Free energy of a three-state model with exclusions on the square lattice

Each site of the infinite square lattice is in one of the states a, b, c. Nearest neighbours may not form the pairs bc or cc, in either order. The states have activities (1, 3, 3). Bound κ = lim Z^(1/N), where Z sums these weights on a rectangle of N sites with free boundaries. The free energy per site is −kT ln κ.

Bounds are rounded outwards (lower ones down, upper ones up). Gaps and percentages come from the printed numbers.

Let λₙ and μₙ be the growth factors of Z per row on an open strip and on a cylinder, with rows of n sites. Building Z column by column instead uses a matrix S that is symmetric, because the weights are mirror symmetric. Rayleigh's principle for S, with half of a strip as trial vector, gives κ^(n−m) ≥ λₙ/λₘ for odd m < n, and tr Sⁿ gives κⁿ ≤ μₙ for even n (Calkin–Wilf).

Each growth factor is the top eigenvalue of a transfer matrix T. Rows equivalent under spatial symmetry form one class. Entry (i, j) sums the weights of all rows of class j that can follow one of class i. Rows that are forbidden, or that nothing can follow, are left out.

Strip of 1, on a, b, c: T = [1 3 3; 1 3 0; 1 0 0] has the characteristic factor x³ − 4x² − 3x + 9, so λ₁ ≈ 4.2044.
Strip of 2, on aa, ab, ac, bb: T = [1 6 6 9; 1 6 3 9; 1 3 3 0; 1 6 0 9] has the characteristic factor x³ − 19x² + 33x + 144, so λ₂ ≈ 16.464. Closing it changes nothing, so μ₂ = λ₂.
Strip of 3, on aaa, aab, aac, aba, abb, aca, bab, bac, bbb, cac: T = [1 6 6 3 18 3 9 18 27 9; 1 6 3 3 18 3 9 9 27 0; 1 3 3 3 9 3 0 0 0 0; 1 6 6 3 18 0 9 18 27 9; 1 6 3 3 18 0 9 9 27 0; 1 6 6 0 0 0 9 18 0 9; 1 6 0 3 18 3 9 0 27 0; 1 3 0 3 9 3 0 0 0 0; 1 6 0 3 18 0 9 0 27 0; 1 0 0 3 0 3 0 0 0 0] maps (187, 177, 48, 184, 174, 61, 168, 46, 165, 14) to (12325, 11641, 3163, 12142, 11458, 4003, 11083, 3019, 10900, 922), so 4003/61 ≤ λ₃ ≤ 10900/165. Numerically, λ₃ ≈ 65.942.
Cylinder of 3, on aaa, aab, aac, abb, bbb: T = [1 9 9 27 27; 1 9 6 27 27; 1 6 6 9 0; 1 9 3 27 27; 1 9 0 27 27] has the characteristic factor x³ − 70x² + 312x + 2304, so μ₃ ≈ 64.620.
Strip of 4, on aaaa, aaab, aaac, aaba, aabb, aaca, abab, abac, abba, abbb, acab, acac, baab, baac, babb, bbac, bbbb, caac: T = [1 6 6 6 18 6 18 18 9 54 18 18 9 18 54 54 81 9; 1 6 3 6 18 6 18 9 9 54 18 9 9 9 54 27 81 0; 1 3 3 6 9 6 9 9 9 27 9 9 0 0 0 0 0 0; 1 6 6 6 18 3 18 18 9 54 9 9 9 18 54 54 81 9; 1 6 3 6 18 3 18 9 9 54 9 0 9 9 54 27 81 0; 1 6 6 3 9 3 9 9 0 0 9 9 9 18 27 27 0 9; 1 6 3 6 18 3 18 9 9 54 9 9 9 9 54 27 81 0; 1 3 3 6 9 3 9 9 9 27 9 9 0 0 0 0 0 0; 1 6 6 6 18 0 18 18 9 54 0 0 9 18 54 54 81 9; 1 6 3 6 18 0 18 9 9 54 0 0 9 9 54 27 81 0; 1 6 3 3 9 3 9 9 0 0 9 9 9 9 27 27 0 0; 1 3 3 3 0 3 9 9 0 0 9 9 0 0 0 0 0 0; 1 6 0 6 18 6 18 0 9 54 18 0 9 0 54 0 81 0; 1 3 0 6 9 6 9 0 9 27 9 0 0 0 0 0 0 0; 1 6 0 6 18 3 18 0 9 54 9 0 9 0 54 0 81 0; 1 3 0 6 9 3 9 0 9 27 9 0 0 0 0 0 0 0; 1 6 0 6 18 0 18 0 9 54 0 0 9 0 54 0 81 0; 1 0 0 6 0 6 0 0 9 0 0 0 0 0 0 0 0 0] maps (213, 202, 55, 210, 199, 63, 200, 54, 206, 196, 60, 18, 192, 52, 190, 51, 187, 14) to (56340, 53556, 14547, 55449, 52665, 16650, 52827, 14358, 54558, 51936, 15891, 4791, 50898, 13734, 50169, 13545, 49440, 3705), so 55449/210 ≤ λ₄ ≤ 4791/18. Numerically, λ₄ ≈ 264.52.
Cylinder of 4, on aaaa, aaab, aaac, aabb, abab, abac, abbb, acac, bbbb: T = [1 12 12 36 18 36 108 18 81; 1 12 9 36 18 27 108 9 81; 1 9 9 18 9 18 27 9 0; 1 12 6 36 18 18 108 0 81; 1 12 6 36 18 18 108 9 81; 1 9 6 18 9 18 27 9 0; 1 12 3 36 18 9 108 0 81; 1 6 6 0 9 18 0 9 0; 1 12 0 36 18 0 108 0 81] maps (45, 44, 12, 44, 44, 12, 43, 4, 43) to (11724, 11544, 3150, 11364, 11400, 3114, 11220, 1029, 11076), so 1029/4 ≤ μ₄ ≤ 3150/12. Numerically, μ₄ ≈ 259.45.

Each eigenvalue lies between a Rayleigh quotient and the largest ratio (Tv)ᵢ/vᵢ of a positive vector (Collatz–Wielandt), and what follows uses those enclosures unrounded, or the exact values. The table takes the best m, and gives the least gap so far in ln κ over the estimated entropy, Δ ≈ 0.576 per site.
n | m | κ ≥ | κ ≤ | gap/Δ | time
2 | 1 | 3.9160 | 4.0577 | 6.2% | <0.01 s
3 | 1 | 3.9603 | – | 4.2% | <0.01 s
4 | 3 | 4.0114 | 4.0135 | 0.091% | <0.01 s
5 | 3 | 4.0121 | – | 0.061% | <0.01 s
6 | 5 | 4.013031 | 4.013071 | 0.0017% | <0.01 s
7 | 5 | 4.013045 | – | 0.0011% | <0.01 s
8 | 7 | 4.01306491 | 4.01306577 | 3.7×10⁻⁵% | 0.05 s
9 | 7 | 4.01306525 | – | 2.2×10⁻⁵% | 0.04 s
10 | 9 | 4.013065683 | 4.013065703 | 8.7×10⁻⁷% | 0.9 s

Parity matters here: μ₃^(1/3) = 4.01288 is below κ. In ln κ, the row n = 4 lies 0.072% of Δ below the best lower bound and 0.019% above the best upper one, whereas the naive λ₄^(1/4) = 4.033 lies 0.86% above the upper.

Altogether 1.3895554587 ≤ ln κ ≤ 1.3895554637. Averaging each interaction independently, like Pauling, gives κ ≈ 7 × (22/49)² = 1.4111, whose logarithm lies 181% of Δ below the lower bound.